Bosons with pair hopping on the honeycomb bilayer at filling 1

Each site of the infinite honeycomb bilayer (one layer directly above the other) holds any number of bosons, n = b†b. A site has 3 in-plane bonds and 1 interlayer bond.
H = −Σ_in-plane K_ij − 2 Σ_interlayer K_ij + Σ u_i, with K_ij = b_i†b_j + ¼b_i†²b_j² + h.c. and u = 4n(n − 1).
Bound e, the lowest energy per site at mean density ⟨n⟩ = 1.

Bounds and percentage ranges are rounded outwards (lower ends down, upper ends up). Gaps and other percentages come from the printed numbers.

Anderson's bound writes H as a sum of overlapping cluster Hamiltonians h, each at least its lowest level. Single bonds need no chemical potential here. Each h conserves N = Σ n, so small N can be diagonalized (levels at or near the minimum are rounded down, to certified floors). For the tail of large N, h is bounded by a sum of one-site floors, since K_ij ≤ κ_i + κ_j with κ = ¾n + ¼n².
An in-plane bond has h = −K₁₂ + 0.2(u₁ + u₂). On |1, 1⟩, |2, 0⟩ (symmetrized) it is [0, −2; −2, 1.1]. For N = 0…4 the lowest levels are 0, −1, −1.5243, −1.476, −0.879. For whole n the floor is 0.55n² − 1.55n ≥ n − 2.9 on each end, so h ≥ N − 5.8, which is at least −0.8 from N = 5 on.
An interlayer bond has 2 times the h of an in-plane bond.
So e ≥ 3/2 × (−1.5243) + 1/2 × (−3.0486) ≥ −3.811.

For the star of bonds around a site, let h be 0.57u + 0.15n at the centre, plus the mean of 0.25u + 0.61n − 1.5K over its 3 in-plane neighbours, plus 0.18u + 0.31n − K for its interlayer neighbour. For N = 0…8 the lowest levels are 0, −1.118, −1.673, −1.995, −2.15, −2.1513, −1.996, −1.685, −1.221, and none is below −0.606 from there to N = 11. For whole n the floor is 1.655n² − 4.005n ≥ 0.6n − 2.95 on the centre, (5/24)n² − 0.505n ≥ 0.6n − 1.44 on each of 3 tips and 0.47n² − 1.16n ≥ 0.6n − 1.64 on one tip, so h ≥ 0.6N − 8.91, which is at least −1.71 from N = 12 on. The stars add up to H with u replaced by u + 1.07n, so e ≥ −1.07 − 2.1513 ≥ −3.222.

Trial states bound e from above. The best Gutzwiller product of one-site states that was found has probabilities P(0), P(1), … ≈ 0.264, 0.511, 0.190, 0.032, 0.003, <0.001, … with |⟨b⟩| = 0.96. From its unrounded amplitudes, on-site energy 2.4523 and hopping −5.3096 give e ≤ −2.857. Products of clusters of 2 sites, holding all the interlayer bonds, give −2.905. Those of 4 sites, holding 1/3 of the in-plane bonds and all the interlayer bonds, give −2.923.

In the table, a cluster's bonds first have equal weights within a class, each with its share of its ends. Then each u, n and bond gets its own weight. The chemical potential is optimized for every entry. Sectors up to the listed N are certified one by one, on symmetric states, which hold the lowest level by Perron–Frobenius. Gaps from the reweighted bounds to −2.923 are relative to T = 5.27, the size of the hopping energy in the cluster product.
clusters | sites | N ≤ | states in the largest sector | e ≥ (equal) | e ≥ (reweighted) | gap | seconds
bonds | 2, 2 | 24 | 13 | −3.811 | −3.811 | 17% | 0.1
4-rings | 4 | 10 | 76 | −3.337 | −3.337 | 7.9% | 0.05
stars | 5 | 13 | 564 | −3.230 | −3.222 | 5.7% | 0.3
two 4-rings on one bond | 6 | 15 | 3936 | −3.195 | −3.179 | 4.9% | 0.8

Once averaged over the lattice's symmetries, a state has the same ⟨n⟩, ⟨u⟩ and ⟨K⟩ throughout each class, and reweighting exploits that. The optimum of the equally weighted two 4-rings on one bond has these uncertified averages:
part | averages | its best share of the class's u or K
α: 4 sites of degree 2 | ⟨n⟩ = 1.00, ⟨u⟩ = 2.047 | 0.34
β: 2 sites of degree 3 | ⟨n⟩ = 1.00, ⟨u⟩ = 2.139 | 0.66
4 in-plane bonds α–β | ⟨K⟩ = 2.11 | 1.00
2 interlayer bonds α–α | ⟨K⟩ = 2.12 | 0.21
1 interlayer bond β–β | ⟨K⟩ = 2.10 | 0.79
After reweighting, ⟨u⟩ = 2.114 on sites, ⟨K⟩ = 2.11 on in-plane bonds and ⟨K⟩ = 2.12 on interlayer bonds. Leaving the weights of n, of u or of the bonds unoptimized gives −3.179, −3.195 or −3.194. With all weights free, also making equivalent sites agree on every P(n) up to n = 4 adds nothing visible. At the reweighted optimum (−3.179) the 6-site cluster has N = 6, and P(n) ≈ 0.238, 0.548, 0.191, 0.022, 0.001, <0.001, … on a site of degree 3, against 0.255, 0.523, 0.190, 0.029, 0.003, <0.001, … in the cluster product. Thus −3.179 ≤ e ≤ −2.923, and the Gutzwiller bound is too high by 1.2% to 6.2% of T.

With the hopping scaled by s, using reweighted two 4-rings on one bond:
s | e ≥ | Gutzwiller e ≤ | its largest |⟨b⟩|
1/4 | −0.160 | 0.000 | 0
1/2 | −0.813 | −0.513 | 0.83
3/4 | −1.906 | −1.588 | 0.93
5/4 | −4.536 | −4.224 | 0.98
As e is concave in s, the true hopping energy at s = 1 is at least (−4.536 + 2.923)/0.25 = −6.452 and at most (−2.923 + 0.813)/0.5 = −4.22.